Necessary and sufficient conditions for the tail 1/r⁵ with interior 1 to bind

In the continuum in three dimensions, H = −∇² − g v(r) (ħ = 1, mass ½), with v(r) = 1 for r < 1 and v(r) = 1/r⁵ beyond. For angular momenta ℓ = 0, 1, 2, 4, 5, 6 and 12, bound the coupling at which the first bound state appears.

Bounds and their coefficients are rounded outwards (lower bounds down, sufficient couplings up). The table of lower bounds and the errors come from the printed numbers.

With t = ln r and λ = ℓ + ½, a sector binds exactly when some w(t), which stands for √r times the radial function, has ∫(w′² + λ²w²) dt < g∫q w² dt, where q = r²v. Hölder's inequality and the sharp Sobolev inequality on the line then require g^p I(p) ≥ C(2λ)^(2p−1), with I(p) = ∫q^p dt and C = p^p Γ(p)²/((p − 1)^(p−1) Γ(2p)) (Glaser–Martin–Grosse–Thirring). p = 1 is Bargmann's condition.

I(1) = ∫₀¹ r dr + ∫₁^∞ dr/r⁴ = 1/2 + 1/3 = 5/6 ≈ 0.833333, so g ≥ 12λ/5
I(5/4) ≈ 0.666667, so g ≥ 3.5664λ^(6/5)
I(3/2) ≈ 0.555556, so g ≥ 3.7788λ^(4/3)
I(2) = ∫₀¹ r³ dr + ∫₁^∞ dr/r⁷ = 1/4 + 1/6 = 5/12 ≈ 0.416667, so g ≥ 3.5777λ^(3/2)
I(3) = ∫₀¹ r⁵ dr + ∫₁^∞ dr/r¹⁰ = 1/6 + 1/9 = 5/18 ≈ 0.277778, so g ≥ 2.9594λ^(5/3)
I(4) = ∫₀¹ r⁷ dr + ∫₁^∞ dr/r¹³ = 1/8 + 1/12 = 5/24 ≈ 0.208333, so g ≥ 2.5398λ^(7/4)
I(6) = ∫₀¹ r¹¹ dr + ∫₁^∞ dr/r¹⁹ = 1/12 + 1/18 = 5/36 ≈ 0.138889, so g ≥ 2.0732λ^(11/6)
p → ∞ is Hardy's bound. q peaks at r = 1, and q ≤ 1 gives g ≥ λ².

The resulting lower bounds on g are:
ℓ | p = 1 | 5/4 | 3/2 | 2 | 3 | 4 | 6 | ∞
0 | 1.20 | 1.552 | 1.499 | 1.26 | 0.932 | 0.755 | 0.581 | 0.250
1 | 3.60 | 5.80 | 6.48 | 6.57 | 5.81 | 5.16 | 4.35 | 2.25
2 | 6.00 | 10.7 | 12.8 | 14.14 | 13.62 | 12.6 | 11.1 | 6.25
4 | 10.8 | 21.6 | 28.0 | 34.1 | 36.29 | 35.3 | 32.6 | 20.2
5 | 13.2 | 27.5 | 36.6 | 46.1 | 50.71 | 50.1 | 47.2 | 30.2
6 | 15.6 | 33.7 | 45.8 | 59.2 | 66.9 | 67.20 | 64.1 | 42.2
12 | 30.0 | 73.8 | 109 | 158 | 199 | 211.0 | 212.6 | 156

As v never rises, the s wave also needs √g ∫√v dr ≥ π/2 (Calogero–Cohn), and ∫√v dr ≈ 1.66667 gives g ≥ 0.88. Martin's s-wave condition is g² ∫v dr ∫r²v dr ≥ 1. Here ∫v dr = 1 + 1/4 = 5/4 = 1.25 and ∫r²v dr = 1/3 + 1/2 = 5/6 ≈ 0.833333, so g ≥ 0.97.

Any trial w gives a sufficient coupling, the left side's integral over the right's. Calogero's has a kink at r = R, and the Sobolev optimizers are smooth.
ℓ = 0: √min(r/R, R/r) with R = 0.94 gives 1/0.58593, or 1.71. √sech(ln(r/0.89)) gives (3π/8)/0.739732, or 1.593.
ℓ = 1: min(r/R, R/r)^(3/2) with R = 0.96 gives 3/0.36864, or 8.14. sech(3 ln(r/0.92)/2) gives 4/0.591693, or 6.761.
ℓ = 2: min(r/R, R/r)^(5/2) with R = 0.97 gives 5/0.26914, or 18.6. sech(5 ln(r/0.94)/2) gives (20/3)/0.463704, or 14.377.
ℓ = 4: min(r/R, R/r)^(9/2) with R = 0.98 gives 9/0.17488, or 51.5. sech²(9 ln(r/0.95)/4) gives (72/5)/0.391835, or 36.751.
ℓ = 5: min(r/R, R/r)^(11/2) with R = 0.98 gives 11/0.14881, or 74.0. sech²(11 ln(r/0.96)/4) gives (88/5)/0.342778, or 51.35.
ℓ = 6: min(r/R, R/r)^(13/2) with R = 0.99 gives 13/0.12951, or 100.4. sech²(13 ln(r/0.97)/4) gives (104/5)/0.304338, or 68.35.
ℓ = 12: min(r/R, R/r)^(25/2) with R = 0.99 gives 25/0.072874, or 344. sech⁵(5 ln(r/0.97)/2) gives (12800/231)/0.256594, or 215.95.

A validated node count gives the true thresholds, and relative errors are measured from the middle of its interval. The table has them for the better upper bound and for the best finite p above. Its last columns share out the latter's loss, unless that is negligible, between the two inequalities, in the true state (uncertified).
ℓ | between | upper bound's error | p | its error | Hölder's share | Sobolev's
0 | 1.5640 and 1.5641 | 1.9% | 5/4 | 0.77% | 86% | 14%
1 | 6.7053 and 6.7054 | 0.83% | 2 | 2.0% | 74% | 26%
2 | 14.3365 and 14.3366 | 0.28% | 2 | 1.4% | 83% | 17%
4 | 36.6589 and 36.6590 | 0.25% | 3 | 1.0% | 81% | 19%
5 | 51.243 and 51.244 | 0.21% | 3 | 1.0% | 83% | 17%
6 | 68.066 and 68.067 | 0.42% | 4 | 1.3% | 76% | 24%
12 | 214.991 and 214.992 | 0.45% | 6 | 1.1% | 75% | 25%